CN¹²⁺ at a bond length of 0.6, lowest π state: a lower bound from the local energy of a combination of Slater functions

An electron moves around these fixed nuclei, with positions (x, y, z) in bohr:
  1: charge 7 at (0, 0, −0.232)
  2: charge 6 at (0, 0, 0.368)
E is the lowest level that is odd in x. In atomic units, without the constant repulsion between the nuclei, H = −∇²/2 + V, where V is the sum over the nuclei of −(charge)/(distance from the nucleus). The lowest such state is χ = x times a positive function, as it has no nodes beyond those that its symmetry forces. Since ∇²χ = 0, ∇²(χf) = χΔf, where Δf = ∇²f + 2∇χ·∇f/χ.
A variational calculation with many Gaussians gives E ≈ −15.004 (computed). The task is to prove a lower bound without a basis set.

Terms that are alike share a coefficient, and are written as sums:
  Σ is over all the nuclei
  Σ_A is over nucleus 1
  Σ_B is over nucleus 2
  Σ_K is over the pair (1, 2), 0.60 apart
Inside a sum, a is the electron's distance from the first nucleus and b from the second. So |∇a| = 1 and Δa = 4/a, and c = ∇a·∇b is the cosine of the angle between the directions to the two nuclei. Also r² = x² + y² + z².

For a positive function P, which may have cusps but no kink across a surface, the local energy of φ = χP is
  W = Hφ/φ = V − ΔP/(2P).
For any state ψ of this symmetry, integration by parts gives ⟨ψ|H − W|ψ⟩ = ∫|∇ψ − ψ∇φ/φ|²/2 ≥ 0, so E ≥ inf W (Barta's inequality). If P is a linear combination of fixed functions, W ≥ a given bound is one linear constraint on the coefficients for each point, so the best bound comes from linear programs, and needs no integrals. Only a few constraints are active. Adding a multiple of f to P changes W at the rate ((V − W)f − Δf/2)/P. The sum of these rates, weighted by the active constraints' Lagrange multipliers, is the rate at which the best bound starts to change, so it gives the coefficient's sign. The exception is an f that outgrows P far away, as a negative coefficient would then make P negative. Limits are for ε → 0⁺. Where W diverges, the constraint is that its leading coefficient is not negative, and the rates are those of that coefficient. The rates use the printed coefficients. Multipliers and optimized values are only computed. The multipliers add up to 1, apart from those where W diverges, and negligible ones are left out. “Proved” means that P > 0 and W ≥ the bound were verified for all configurations by interval arithmetic on boxes, with 1/r as a coordinate far away, and with each pole bounded through its coefficient. Proved bounds are rounded down, and the gaps and their percentages come from the bounds and E as printed.

Far away, W tends to −k²/2 if P falls off as exp(−kr), so the bound can only approach E if k ≤ √(−2E) ≈ 5.48. Start with equal orbitals on all the nuclei, P = Σ(exp(−4.7a)). At a nucleus, W has a pole with coefficient 9.4/P minus the charge. For one nucleus of each kind:
  nucleus 1: P ≈ 1.060, coefficient 1.868
  nucleus 2: P ≈ 1.060, coefficient 2.868
No pole is negative, and E ≥ −23.2 is proved, which leaves a gap of 8.2 to the computed E. W is lowest at (0, 0, 0.05), 0.28 from nucleus 1, which is constraint (1).

Each new term comes from a scan of simple ones, with exponents and constants sized from the variational calculation. Every candidate in turn is added, with all the coefficients roughly optimized, and is set aside if that fails or makes them very large. One of the rest is picked by how close its bound comes to the computed E, with a penalty for a long formula. The other candidates shown are sampled afterwards, favouring those that gain, but leaving out any that beat it or nearly tie. Pairs of the candidates shown are tried too, though some may be skipped. A pair is kept only if it looks clearly better than those tried that include the term picked and have no tiny coefficient. The search also tries dropping a term that it added earlier. These tries are reported only when they are adopted.

Round 1. About 50 candidates are tried for a term βf, including these:
  f = Σ_K(ab exp(−7.5a − 7.5b)), Δf = Σ_K((4a/b + 4b/a − 15a(3 + c) − 15b(3 + c) + 2c + 112.5ab(1 + c)) exp(−7.5a − 7.5b)).
  f = Σ_A(exp(−4.7a)/(0.5 + a)), Δf = Σ_A((−18.8/(a(0.5 + a)) + 22.09/(0.5 + a) − 4/(a(0.5 + a)²) + 9.4/(0.5 + a)² + 2/(0.5 + a)³) exp(−4.7a)).
  f = Σ_K(b² exp(−4.7a)), Δf = Σ_K((10 − 18.8b²/a + 22.09b² − 18.8bc) exp(−4.7a)). It outgrows P far away, so β ≥ 0.
  f = Σ_B(exp(−4.7a)), Δf = Σ_B((22.09 − 18.8/a) exp(−4.7a)).
  f = Σ_K((b² − a²) exp(−6b)), Δf = Σ_K((24a²/b − 48b − 36a² + 24ac + 36b²) exp(−6b)).
  f = Σ_K(exp(−3a − 3b)), Δf = Σ_K((−12/a − 12/b + 18 + 18c) exp(−3a − 3b)).
With all the coefficients optimized again:
  f | rate at (1) | best β | bound
  Σ_K(ab exp(−7.5a − 7.5b)) | 0.094 | 130 | −18.1
  Σ_A(exp(−4.7a)/(0.5 + a)) | 2.2 | 0.24 | −23.0
  Σ_K(b² exp(−4.7a)) | −4.2 | no gain (meaning under about 1% of what is left to gain)
  Σ_B(exp(−4.7a)) | −0.94 | −0.21 | −23.0
  Σ_K((b² − a²) exp(−6b)) | 2.2 | 1.0 | −21.1
  Σ_K(exp(−3a − 3b)) | 6.6 | 5.0 | −16.2
Keep Σ_K(exp(−3a − 3b)), so that P = Σ(exp(−4.7a)) + β Σ_K(exp(−3a − 3b)).
With β = 5, E ≥ −16.21 is proved, which leaves a gap of 1.2.
At the optimum, the active constraint is:
  (1) (0.61, 0, −0.04), 0.64 from nucleus 1: multiplier 1

Round 2. About 45 candidates are tried for a term γf, including these:
  f = Σ_K(exp(−7.5a − 7.5b)), Δf = Σ_K((−30/a − 30/b + 112.5(1 + c)) exp(−7.5a − 7.5b)).
  f = exp(−6√(0.2 + r²)), Δf = (36r²/(0.2 + r²) + 6r²/((0.2 + r²)√(0.2 + r²)) − 30/√(0.2 + r²)) exp(−6√(0.2 + r²)).
  f = z² exp(−4.7√(0.2 + r²))/(0.2 + r²), Δf = (2/(0.2 + r²) − 42.3z²/((0.2 + r²)√(0.2 + r²)) − 18z²/(0.2 + r²)² + 22.09r²z²/(0.2 + r²)² + 23.5r²z²/((0.2 + r²)²√(0.2 + r²)) + 8r²z²/(0.2 + r²)³) exp(−4.7√(0.2 + r²)).
  f = Σ_K((a + b) exp(−2.35a − 2.35b)), Δf = Σ_K((4/a − 9.4(a + b)/a + 4/b − 9.4(a + b)/b − 9.4(1 + c) + 11.045(1 + c)(a + b)) exp(−2.35a − 2.35b)). It outgrows P far away, so γ ≥ 0.
  f = Σ_K((b² − a²) exp(−6b)).
  f = r² exp(−4.7√(0.2 + r²)), Δf = (10 + 22.09r⁴/(0.2 + r²) + 4.7r⁴/((0.2 + r²)√(0.2 + r²)) − 42.3r²/√(0.2 + r²)) exp(−4.7√(0.2 + r²)). It outgrows P far away, so γ ≥ 0.
With all the coefficients optimized again:
  f | rate at (1) | best γ | bound
  Σ_K(exp(−7.5a − 7.5b)) | −0.010 | −7.1 | −16.13
  exp(−6√(0.2 + r²)) | 0.17 | 3.2 | −15.68
  z² exp(−4.7√(0.2 + r²))/(0.2 + r²) | −0.30 | −1.3 | −15.88
  Σ_K((a + b) exp(−2.35a − 2.35b)) | 1.1 | 0.48 | −15.96
  Σ_K((b² − a²) exp(−6b)) | 0.26 | 0.65 | −16.03
  r² exp(−4.7√(0.2 + r²)) | 0.16 | 0.50 | −16.16
Keep exp(−6√(0.2 + r²)), so that P = Σ(exp(−4.7a)) + β Σ_K(exp(−3a − 3b)) + γ exp(−6√(0.2 + r²)).
With γ = 3.2 and β = 2.4, E ≥ −15.7 is proved, which leaves a gap of 0.70.
At the optimum, the active constraints are:
  (1) (0.65, 0, 0.08), 0.71 from nucleus 2: multiplier 0.91
  (2) (0.08, 0, −0.14), 0.12 from nucleus 1: multiplier 0.09

Round 3. So far k = 4.7. Try other values in P = Σ(exp(−ka)) + β Σ_K(exp(−3a − 3b)) + γ exp(−6√(0.2 + r²)), optimizing the coefficients for each:
  k = 3.9: −16.66
  k = 4.3: −15.91
  k = 4.7: −15.68
  k = 5.1: −16.00
  k = 5.4: −16.55
So k stays at 4.7.

Round 4. About 45 candidates are tried for a term δf, including these:
  f = Σ_B(a exp(−4.7a)), Δf = Σ_B((4/a − 28.2 + 22.09a) exp(−4.7a)). It outgrows P far away, so δ ≥ 0.
  f = Σ_A(exp(−4.7a)/(0.5 + a)).
  f = Σ_K(exp(−2.35a − 4.7b)), Δf = Σ_K((−9.4/a − 18.8/b + 5.5225(5 + 4c)) exp(−2.35a − 4.7b)).
  f = Σ_K((b² − a²) exp(−6b)).
  f = Σ_A(exp(−4.7a)/(2 + a)), Δf = Σ_A((−18.8/(a(2 + a)) + 22.09/(2 + a) − 4/(a(2 + a)²) + 9.4/(2 + a)² + 2/(2 + a)³) exp(−4.7a)).
  f = r² exp(−4.7√(0.2 + r²)). It outgrows P far away, so δ ≥ 0.
With all the coefficients optimized again:
  f | rates at (1), (2) | weighted sum | best δ | bound
  Σ_B(a exp(−4.7a)) | 0.46, −1.7 | 0.27 | 0.17 | −15.66
  Σ_A(exp(−4.7a)/(0.5 + a)) | −0.58, 22 | 1.5 | 0.23 | −15.55
  Σ_K(exp(−2.35a − 4.7b)) | −0.19, −0.18 | −0.19 | −1.3 | −15.48
  Σ_K((b² − a²) exp(−6b)) | 0.32, −0.19 | 0.27 | 0.59 | −15.52
  Σ_A(exp(−4.7a)/(2 + a)) | −0.13, 4.0 | 0.24 | 1.1 | −15.60
  r² exp(−4.7√(0.2 + r²)) | 0.24, −0.47 | 0.18 | 0.29 | −15.66
Keep Σ_K(exp(−2.35a − 4.7b)), so that P = Σ(exp(−4.7a)) + β Σ_K(exp(−3a − 3b)) + γ exp(−6√(0.2 + r²)) + δ Σ_K(exp(−2.35a − 4.7b)).
With δ = −1.2, γ = 3.5 and β = 3.2, E ≥ −15.5 is proved, which leaves a gap of 0.50.
At the optimum, the active constraints are:
  (1) (0.71, 0, 0.06), 0.77 from nuclei 1 and 2: multiplier 0.92
  (2) (0, 0, 0.2), 0.17 from nucleus 2: multiplier 0.05
  (3) (0.08, 0, −0.16), 0.11 from nucleus 1: multiplier 0.03

Round 5. About 45 candidates are tried for a term ηf, including these:
  f = exp(−6√(0.5 + r²)), Δf = (36r²/(0.5 + r²) + 6r²/((0.5 + r²)√(0.5 + r²)) − 30/√(0.5 + r²)) exp(−6√(0.5 + r²)).
  f = Σ_B(a exp(−4.7a)). It outgrows P far away, so η ≥ 0.
  f = Σ_B(exp(−4.7a)).
One more from the sample is left out, because its weighted sum of rates is unreliable.
With all the coefficients optimized again:
  f | rates at (1), (2), (3) | weighted sum | best η | bound
  exp(−6√(0.5 + r²)) | 0.071, −0.20, −0.41 | 0.043 | 5.5 | −15.30
  Σ_B(a exp(−4.7a)) | 0.49, −2.4, −1.8 | 0.28 | 0.22 | −15.45
  Σ_B(exp(−4.7a)) | −0.0713, 3.43, −3.47 | 0.0018 | no gain
Keep exp(−6√(0.5 + r²)), so that P = Σ(exp(−4.7a)) + β Σ_K(exp(−3a − 3b)) + γ exp(−6√(0.2 + r²)) + δ Σ_K(exp(−2.35a − 4.7b)) + η exp(−6√(0.5 + r²)).
With η = 5.6, δ = −2, γ = 1.1 and β = 5, E ≥ −15.31 is proved, which leaves a gap of 0.31.

In all, P = Σ(exp(−4.7a)) + 5 Σ_K(exp(−3a − 3b)) + 1.1 exp(−6√(0.2 + r²)) − 2 Σ_K(exp(−2.35a − 4.7b)) + 5.6 exp(−6√(0.5 + r²))
gives E ≥ −15.31. The gap is 2.0% of the binding energy, −E.